Effective mass along ∇z from the ground state's density, in a body-centred orthorhombic lattice with space group Imma

In the infinite continuum, H = −∇² + (∇²√ρ)/√ρ has ground state √ρ, where

ρ = 1 − 0.5 C₁ + 0.35 C₂
C₁ = cos x cos z
C₂ = sin y sin z

The coordinates are the phases of the reciprocal basis vectors, in which ∇² = ∂x² + 1.5∂y² + 2∂z². For small k along ∇z the lowest band is φ|k|². Bound φ = m/m*, which is also a mean-field condensate's superfluid fraction at this density.

Bounds are rounded outwards (lower ones down, upper ones up). Percentages come from the printed numbers.

For periodic u, the state √ρ exp(iκ(z + u)) has energy κ²J, where J = ⟨ρ|∇(z + u)|²⟩ is a mean over the cell. The best u is exact to order κ², so φ = min J/2. Subdividing the cell proves 0.38 ≤ ρ ≤ 1.62, so φ ≥ 0.38. By Cauchy–Schwarz, any conserved current also gives a lower bound. A uniform one gives φ ≥ 1/⟨1/ρ⟩ ≥ 0.89, and straight streamlines (Leggett) the mean of each line's harmonic mean, φ ≥ 0.89. At fixed z, ρ averages to 1, so no u(z) improves on φ ≤ 1.

Any u has a residual r = ∇·ρ∇(z + u), and correcting it would lower J by exactly ⟨r (−∇·ρ∇)⁻¹ r⟩. Replacing ρ there by its extremes puts the minimum between J − R/0.38 and J − R/1.62, where R = ⟨r (−∇²)⁻¹ r⟩. These seven waves are needed, with −∇²f = tf:

wave | t | mean square
f₁ = cos x sin z | 3 | 1/4
f₂ = sin y cos z | 3.5 | 1/4
f₃ = cos x sin y | 2.5 | 1/4
f₄ = sin 2z | 8 | 1/2
f₅ = cos x sin y cos 2z | 10.5 | 1/8
f₆ = cos 2x sin 2z | 12 | 1/4
f₇ = cos 2y sin 2z | 14 | 1/4

∇z·∇C₁ = −2 f₁ and ∇z·∇C₂ = 2 f₂. So u = 0 has r = f₁ + 0.7 f₂ and R = 1²×(1/4)/3 + 0.7²×(1/4)/3.5 ≈ 0.1183, giving 0.844 ≤ φ ≤ 0.964, which gains nothing from below. Next vary u in f₁ and f₂.

−∇·(C₁∇f₁) = f₄ + (3/2) f₆
−∇·(C₂∇f₁) = (1/2) f₃ − (5/2) f₅
−∇·(C₁∇f₂) = (3/4) f₃ + (11/4) f₅
−∇·(C₂∇f₂) = f₄ − (7/4) f₇

With coefficients c₁ and c₂, J = 2 − 0.5 c₁ − 0.35 c₂ + 0.75 c₁² + 0.875 c₂². Near its minimum, u = 0.33 f₁ + 0.2 f₂ has J ≈ 1.88168 and
r = 0.01 f₁ + 0.01725 f₃ + 0.095 f₄ + 0.56375 f₅ + 0.2475 f₆ + 0.1225 f₇.
Then R ≈ 0.00593 (its largest parts being 64% from f₅, 22% from f₆ and 9.5% from f₄), so 0.9330 ≤ φ ≤ 0.9391. The best u has the symmetry of ∇z·∇ρ, and all such waves up to a cutoff give:

symmetrized waves in u | J/2 ≤ | φ ≥ | φ ≤ | width/(1 − φ) | time
3 with t ≤ 3.5 | 0.9409 | 0.9329 | 0.9390 | 9.7% | 1 ms
8 with t ≤ 10.5 | 0.9385 | 0.9359 | 0.9379 | 3.2% | 1 ms
20 with t ≤ 19.5 | 0.93757 | 0.93720 | 0.93749 | 0.46% | 1 ms
44 with t ≤ 36 | 0.937418 | 0.937390 | 0.937412 | 0.035% | 1 ms
100 with t ≤ 67.5 | 0.93740562 | 0.93740524 | 0.93740553 | 0.00046% | 3 ms

So 1.06677416 ≤ m*/m ≤ 1.06677450. Second order in ρ − 1 gives 1 − 0.1183/2, which is provably too high, by about 5.5% of 1 − φ. Along ∇x, φ lies in [0.9782, 0.9783], so that direction is lighter. Along ∇y, φ lies in [0.9862, 0.9863], so that direction is lighter.

Changing the modulation gives:

ρ | second order | certified φ
1 − 0.25 C₁ + 0.175 C₂ | 0.9852 | [0.9850, 0.9851]
1 + 0.35 C₂ | 0.9825 | [0.9821, 0.9822]
1 − 0.5 C₁ | 0.9583 | [0.9566, 0.9567]